BeB⁸⁺ at a bond length of 4, lowest δ state: from a local energy fitted at a few configurations to a proof

An electron moves around two fixed nuclei on the z axis: A, of charge 5, at z = −2, and B, of charge 4, at z = 2. The boron nucleus is A, not B. The electron's distances are a from A and b from B. E is the lowest level with angular momentum 2 about the z axis. In atomic units, without the constant Coulomb energy between A and B,
  H = −∇²/2 + V, with V = −5/a − 4/b.
A large variational calculation gives E ≈ −2.36126 (computed), and the continuum for this symmetry starts at 0. The task is to prove a lower bound without a basis set.

The configurations are |a − b| ≤ 4 ≤ a + b. Let c = (a² + b² − 16)/(2ab), the cosine of the angle between the directions to A and B. The lowest state is unique and has no nodes beyond those that its symmetry forces, so it is χ times a function of a and b, where χ = (x + iy)². As ∇²χ = 0, ∇²(χf) = χΔf, where Δf = ∇²f + 2∇χ·∇f/χ. Then
  |∇a|² = 1, |∇b|² = 1, ∇a·∇b = c, Δa = 6/a, Δb = 6/b.

The local energy of φ = χ exp(−S) is
  W = Hφ/φ = V + ΔS/2 − |∇S|²/2.
For any state ψ of this form, integration by parts gives ⟨ψ|H − W|ψ⟩ = ∫|∇ψ − ψ∇φ/φ|²/2 ≥ 0, so E ≥ inf W (Barta's inequality). Here S must be finite inside the region. It may have cusps, but no kink across a surface, which would add a delta function to W. It is easy to choose the coefficients that maximize the lowest W on a sample of configurations, but that proves nothing, since the optimum tends to push W down wherever it is not sampled. So minimize W numerically to find a counterexample, a simple configuration where W is lower, add it to the sample, and optimize again. The coefficients are rounded one at a time, optimizing the rest again. Rounding can lower W a little. The final bound is a round number just below inf W, and its gap to E comes from the printed numbers. Where W can diverge, the constraint is that its leading coefficient is not negative. Limits are for ε → 0⁺.

Take S = αa + βb + γ ln(9 + a − b) + δ(a − b)³, for which
  W = (3α − 5)/a + 9δ(a − b)²/a + (3β − 4)/b − 9δ(a − b)²/b + 6δ(a − b) − 6δc(a − b) + 3γ/(a(9 + a − b)) − 3γ/(b(9 + a − b)) − γ/(9 + a − b)² + γc/(9 + a − b)² − (α + 3δ(a − b)² + γ/(9 + a − b))²/2 − (β − 3δ(a − b)² − γ/(9 + a − b))²/2 − c(α + 3δ(a − b)² + γ/(9 + a − b))(β − 3δ(a − b)² − γ/(9 + a − b)).
The last two terms of S were picked by scanning about 30 simple ones, with constants sized from the variational wave function. That scan already optimized S over all configurations, and proved E ≥ −2.395 with
  S = −0.55a + 2.47b + 16.6 ln(9 + a − b) − 0.02(a − b)³.
Here the coefficients are found again from a sample, and the known optimum's gap to E sets how finely to round, and when to stop.

Begin with a sample of typical configurations, drawn at random from the variational wave function and moved to the nearest points of a coarse grid:
  a = 2.5, b = 5.5 (on the side of A): W ≈ −2.7273 + 1.2α + 0.54545β + 0.10202γ + 13.091δ − (0.70711α + 0.52712β + 0.029998γ + 4.8598δ)² − (0.47133β − 0.078554γ − 12.726δ)²
  a = 2.5, b = 3.5 (on the side of A): W ≈ −3.143 + 1.2α + 0.8571β + 0.02946γ − 4.114δ − (0.7071α + 0.101β + 0.07576γ + 1.818δ)² − (0.6999β − 0.08748γ − 2.1δ)²
  a = 1.2, b = 3.2 (on the side of A): W ≈ −5.4167 + 2.5α + 0.9375β + 0.19133γ − (0.70711α − 0.39775β + 0.15784γ + 13.258δ)² − (0.58463β − 0.083519γ − 7.0156δ)²
  a = 3, b = 5 (on the side of A): W ≈ −2.4667 + α + 0.6β + 0.04898γ − (0.70711α + 0.42426β + 0.040406γ + 3.3941δ)² − (0.56569β − 0.080812γ − 6.7882δ)²
  a = 3.5, b = 4.5 (on the side of A): W ≈ −2.317 + 0.8571α + 0.6667β + 0.01637γ − 2.286δ − (0.7071α + 0.3704β + 0.04209γ + 1.01δ)² − (0.6023β − 0.07529γ − 1.807δ)²

Round 1. The best coefficients for the sample are about δ = 0.31, γ = −200, β = −24.636 and α = 26.107, and the lowest W in it is then −2.170. That is above the computed E, so W must be lower somewhere else.
A counterexample is a = 4 + ε, b = ε (at B), where
  εW → 3β − 3γ/13 − 144δ − 4.
With these coefficients that is −76, so W → −∞. Add it to the sample.

Round 2. The best coefficients for the sample are about δ = −0.024, γ = 2, β = 0.339 and α = 1.21, and the lowest W in it is then −2.251. That is above the computed E, so W must be lower somewhere else.
A counterexample is a = ε, b = 4 + ε (at A), where
  εW → 3α + 3γ/5 + 144δ − 5.
With these coefficients that is −3.6, so W → −∞. Add it to the sample.

Round 3. The best coefficients for the sample are about δ = −0.0097, γ = 9.3, β = 1.587 and α = 0.275, and the lowest W in it is then −2.325. That is above the computed E, so W must be lower somewhere else.
A counterexample is a = 3.9, b = 0.1 (between A and B, on the side of B), where
  W ≈ −41.282 + 0.76923α + 30β − 2.2959γ − 1220.7δ − (0.70711α − 0.70711β + 0.11049γ + 61.264δ)².
With these coefficients that is −3.216. Add it to the sample.

Round 4. The best coefficients for the sample are about δ = −0.0102, γ = 9.6, β = 1.625 and α = 0.237, and the lowest W in it is then −2.325. That is above the computed E, so W must be lower somewhere else.
A counterexample is a = 0.05, b = 3.95 (between A and B, on the side of A), where
  W ≈ −101.013 + 60α + 0.759494β + 11.5389γ + 2656.34δ − (0.707107α − 0.707107β + 0.277297γ + 64.5306δ)².
With these coefficients that is −2.925. Add it to the sample.

Round 5. The best coefficients for the sample are about δ = −0.01, γ = 9.64, β = 1.634 and α = 0.231, and the lowest W in it is then −2.327. That is above the computed E, so W must be lower somewhere else.
A counterexample is a = 3.5, b = 0.5 (between A and B, on the side of B), where
  W ≈ −9.429 + 0.8571α + 6β − 0.4425γ − 102.9δ − (0.7071α − 0.7071β + 0.1179γ + 38.18δ)².
With these coefficients that is −2.720. Add it to the sample.

Round 6. The best coefficients for the sample are about δ = −0.012, γ = 11, β = 1.81 and α = 0.056, and the lowest W in it is then −2.329. That is above the computed E, so W must be lower somewhere else.
A counterexample is a = 0.15, b = 3.85 (between A and B, on the side of A), where
  W ≈ −34.3723 + 20α + 0.779221β + 3.55536γ + 744.997δ − (0.707107α − 0.707107β + 0.266833γ + 58.0818δ)².
With these coefficients that is −2.669. Add it to the sample.

Round 7. The best coefficients for the sample are about δ = −0.0115, γ = 11, β = 1.814 and α = 0.058, and the lowest W in it is then −2.332. That is above the computed E, so W must be lower somewhere else.
A counterexample is a = 0.3, b = 3.7 (between A and B, on the side of A), where
  W ≈ −17.748 + 10α + 0.81081β + 1.5772γ + 277.88δ − (0.70711α − 0.70711β + 0.25254γ + 49.045δ)².
With these coefficients that is −2.489. Add it to the sample.

Round 8. The best coefficients for the sample are about δ = −0.011, γ = 11.1, β = 1.832 and α = 0.049, and the lowest W in it is then −2.336. That is above the computed E, so W must be lower somewhere else.
A counterexample is a = 1, b = 4 (on the side of A), where
  W ≈ −6 + 3α + 0.75β + 0.35069γ + 45δ − (0.70711α + 0.088388β + 0.10312γ + 16.705δ)² − (0.70156β − 0.11693γ − 18.942δ)².
With these coefficients that is −2.459. Add it to the sample.

Round 9. The best coefficients for the sample are about δ = −0.013, γ = 11, β = 1.77 and α = 0.164, and the lowest W in it is then −2.364.
A counterexample is a = 3.9, b = 1.3 (on the side of B), where
  W ≈ −4.359 + 0.76923α + 2.3077β − 0.1394γ − 16.985δ − (0.70711α + 0.062761β + 0.055547γ + 13.067δ)² − (0.70432β − 0.060717γ − 14.284δ)².
With these coefficients that is −2.492. Add it to the sample.

Round 10. The best coefficients for the sample are about δ = −0.015, γ = 13.1, β = 2.055 and α = −0.118, and the lowest W in it is then −2.368.
A counterexample is a = 4, b = 2 (on the side of B), where
  W = −α²/2 − αβ/4 − 3αγ/44 − 9αδ − β²/2 + 3βγ/44 + 9βδ − 3γ²/484 − 18γδ/11 − 108δ² + 3α/4 + 3β/2 − 9γ/121 − 13/4.
With these coefficients that is −2.407. Add it to the sample.

Round 11. The best coefficients for the sample are about δ = −0.015, γ = 14.5, β = 2.26 and α = −0.322, and the lowest W in it is then −2.372.
A counterexample is a = 1.6, b = 4.3 (on the side of A), where
  W ≈ −4.055 + 1.875α + 0.6977β + 0.1709γ + 15.49δ − (0.7071α + 0.2595β + 0.07105γ + 9.789δ)² − (0.6578β − 0.1044γ − 14.39δ)².
With these coefficients that is −2.415. Add it to the sample.

Round 12. The best coefficients for the sample are about δ = −0.02, γ = 16.6, β = 2.43 and α = −0.562, and the lowest W in it is then −2.391.
A counterexample is a = 3.3, b = 1.7 (on the side of B), where
  W ≈ −3.8681 + 0.90909α + 1.7647β − 0.091379γ + 4.9283δ − (0.70711α − 0.13991β + 0.079907γ + 6.5051δ)² − (0.69313β − 0.065389γ − 5.3232δ)².
With these coefficients that is −2.414. Add it to the sample.

Round 13. The best coefficients for the sample are about δ = −0.02, γ = 16, β = 2.39 and α = −0.48, and the lowest W in it is then −2.392.
A counterexample is a = 1.3, b = 4.4 (on the side of A), where
  W ≈ −4.755 + 2.308α + 0.6818β + 0.2595γ + 36.48δ − (0.7071α + 0.3121β + 0.06694γ + 11.39δ)² − (0.6345β − 0.1075γ − 18.29δ)².
With these coefficients that is −2.399. Add it to the sample.

Round 14. The best coefficients for the sample are about δ = −0.02, γ = 16.4, β = 2.43 and α = −0.53, and the lowest W in it is then −2.392.
A counterexample is a = 3.6, b = 2 (on the side of B), where
  W ≈ −3.389 + 0.8333α + 1.5β − 0.0712γ + 3.84δ − (0.7071α + 0.04714β + 0.06226γ + 5.069δ)² − (0.7055β − 0.06656γ − 5.418δ)².
With these coefficients that is −2.400. Add it to the sample.

Round 15. The best coefficients for the sample are about δ = −0.02, γ = 16.2, β = 2.43 and α = −0.49, and the lowest W in it is then −2.393.
A counterexample is a = 4, b = 2.4 (on the side of B), where
  W ≈ −2.917 + 0.75α + 1.25β − 0.0534γ + 2.88δ − (0.7071α + 0.2121β + 0.0467γ + 3.801δ)² − (0.6745β − 0.06364γ − 5.18δ)².
With these coefficients that is −2.398. Add it to the sample.

Round 16. The best coefficients for the sample are about δ = −0.02, γ = 16.3, β = 2.44 and α = −0.51, and the lowest W in it is then −2.394.
No configuration is much lower now. With S = −0.51a + 2.44b + 16.3 ln(9 + a − b) − 0.02(a − b)³, the inequality W ≥ −2.397, with its denominators cleared, was verified rigorously for all configurations by Bernstein subdivision. That proves E ≥ −2.397, which leaves a gap of 0.036 to the computed E. This bound is worse than the −2.395 that the scan had already proved. Without rounding, the lowest W in the sample could reach −2.393 (computed). So no coefficients can give more than about that, and the rest of the gap needs more terms.